The quadrupole moment Θ_zz of quartet TiCl from density matrices under an energy cap

TiCl has a bond of 2.24 Å, with z pointing from Ti to Cl. Ĥ is the Coulomb Hamiltonian of 9 electrons (30 more are frozen) in 9 orbitals: 10σ² 4π⁴ 11σ¹ 1δ² of Hartree–Fock (ROHF) in def2-TZVP, and the 3 virtual combinations closest to the MINAO space. Its rounded integrals define a finite-basis problem, not the continuum one. Energies are in mEh, with totals counted from E(ROHF) = −1307.973 Eh. The spin-averaged Fock levels are 10σ −471 (92% on Cl), 4π −433 (97% on Cl), 11σ −105 (97% on Ti), 1δ −57 (100% on Ti), 5π 188 (97% on Ti) and 12σ 199 (91% on Ti). Percentages are uncertified weights of orbitals on atoms and, below, of vectors in excitations i → a of the ROHF determinant (only the largest are listed).

ψ is the lowest of 1472 ⁴A₂ states (in C₂v), and A is the quadrupole moment Θ_zz, ½Σq(3z² − r²) over all charges q, about the centre of nuclear charge (in ea₀²). Operators are projected on these states. Enclose ⟨A⟩ in ψ by semidefinite programs over the 498 elements of the spin-averaged one- and two-electron density matrices, given the electron number N, the spin S and an upper bound U on the energy. Only the mean of S² is imposed, which is weaker than working in the state of largest S_z. Bounds are rounded outwards. Widths are taken from the printed bounds; other table entries, intermediate steps and diagnostics use unrounded values.

The one-electron matrix of A has the rounded eigenvalues −11.28, −7.14, −5.02 (×2), −3.36 (×2), −3.09, −2.54 (×2), and the nuclei and frozen electrons add 43.13. Filling the unrounded ones from either end with 6 up spins and 3 down spins gives A₋ = −15.6 ≤ A ≤ A₊ = 15.1. Shell by shell, ROHF gives 43.131 (nuclei and frozen electrons) − 2×7.223 (10σ) − 4×4.201 (4π) − 8.053 (11σ) − 2×2.535 (1δ) ≈ −1.24. Every state has ⟨O†O⟩ ≥ 0 for O ~ aa (D), a†a† (Q) and a†a (G), and ⟨O†O + OO†⟩ ≥ 0 for aaa (T1) and a†aa (T2). For O ~ a†a that keep its spin and spatial symmetry, the eigenstate ψ also obeys 8 Brillouin equations ⟨[Ĥ, O]⟩ = 0 (B) and, being the lowest, stability, ⟨[O†, [Ĥ, O]]⟩ ≥ 0 (St). So ⟨A⟩ lies between the extremes of A over all density matrices that pass these tests and have ⟨Ĥ⟩ ≤ U; no gap is needed. With U = −16.89, from full CI, verified dual solutions give these intervals, whose widths are in units of 0.831, the distance from ROHF's −1.243 to the uncertified true −2.074:
conditions | largest block | seconds | energy ≥ | ⟨A⟩ | width
D and occupations ≤ 2 | 17 | 0.31 | −3551 | [−17.2, 15.0] | 39
DQ | 17 | 0.41 | −132 | [−7.1, 4.9] | 14
DQG | 25 | 1.2 | −23.2 | [−4.4, −0.4] | 4.8
DQG + B | 25 | 1.2 | −23.2 | [−3.5, −1.0] | 3.0
DQG + T1 + T2 | 196 | 57 | −21.4 | [−4.3, −1.0] | 4.0
DQG + T1 + T2 + B | 196 | 54 | −21.4 | [−3.4, −1.5] | 2.3

B removes 38% of the DQG width. It cannot raise the energy bound, since the relaxed set is closed under orbital rotations. T1 and T2 take the distance from that bound to U from 6.31 to 4.51, for which a square-root law predicts a width of 4×√(4.51/6.31) ≈ 3.4; it is 3.3. Keeping occupations between 0 and 2, DQG + B gives [−7.7, 1.9] without D, [−4.4, −0.4] without Q and [−6.9, 3.9] without G.

On states of this N and S, with the squares O†O sorted by O's spin, the DQG certificates read, with rounded multipliers, A + 4.4 ⪰ 0.119(U − Ĥ) + squares, whose mean in ψ includes 70% from singlet G and 23% from triplet D; and −0.4 − A ⪰ 0.207(U − Ĥ) + squares, whose mean in ψ includes 75% from singlet G, 7.3% from triplet D and 6.0% from singlet D. DQG's extreme one-electron density matrices (uncertified) differ most in:
element | of A | at the minimum | in ψ | at the maximum
11σ–12σ | 3.89 | −0.203 | −0.007 | 0.140
1δ (one orbital) | −2.54 | 0.501 | 0.735 | 0.819
5π (one orbital) | −4.19 | 0.502 | 0.267 | 0.197
10σ–12σ | 0.86 | 0.004 | 0.025 | 0.042
The minimum has |⟨[Ĥ, O]⟩| = 53 for the rotation of 11σ into 12σ, and a violated doublet T2 condition, led by a†(12σ) a(12σ) a(10σ). The maximum has |⟨[Ĥ, O]⟩| = 37 for the rotation of 11σ into 12σ, and a violated doublet T2 condition, led by a†(1δ) a(1δ) a(5π).

Looser caps give these intervals, beside the extremes over genuine states under the same cap:
cap U | all ⁴A₂ states (uncertified) | DQG | DQG + B | DQG + B + St
none | – | [−15.9, 15.4] | [−14.7, 12.5] | [−12.5, 8.3]
0 (ROHF) | [−5.4, 1.3] | [−5.7, 1.6] | [−4.5, 0.0] | [−4.5, 0.0]
−16.0 (CISD) | [−2.9, −1.3] | [−4.5, −0.2] | [−3.6, −0.9] | [−3.5, −0.9]
−16.89 (full CI) | [−2.14, −2.01] | [−4.4, −0.4] | [−3.5, −1.0] | [−3.5, −1.0]

Under the ROHF cap, DQG + B gives a narrower interval than perfect knowledge of which density matrices belong to states would. With no cap, B and St leave 66% of DQG's interval, and B alone 87%. The ROHF value, −1.24, is first excluded by DQG + T1 + T2 + B, and that proves that correlation in this space lowers ⟨A⟩ by 0.2 to 2.2 ea₀². ⟨A⟩ is negative, as DQG is the first to prove.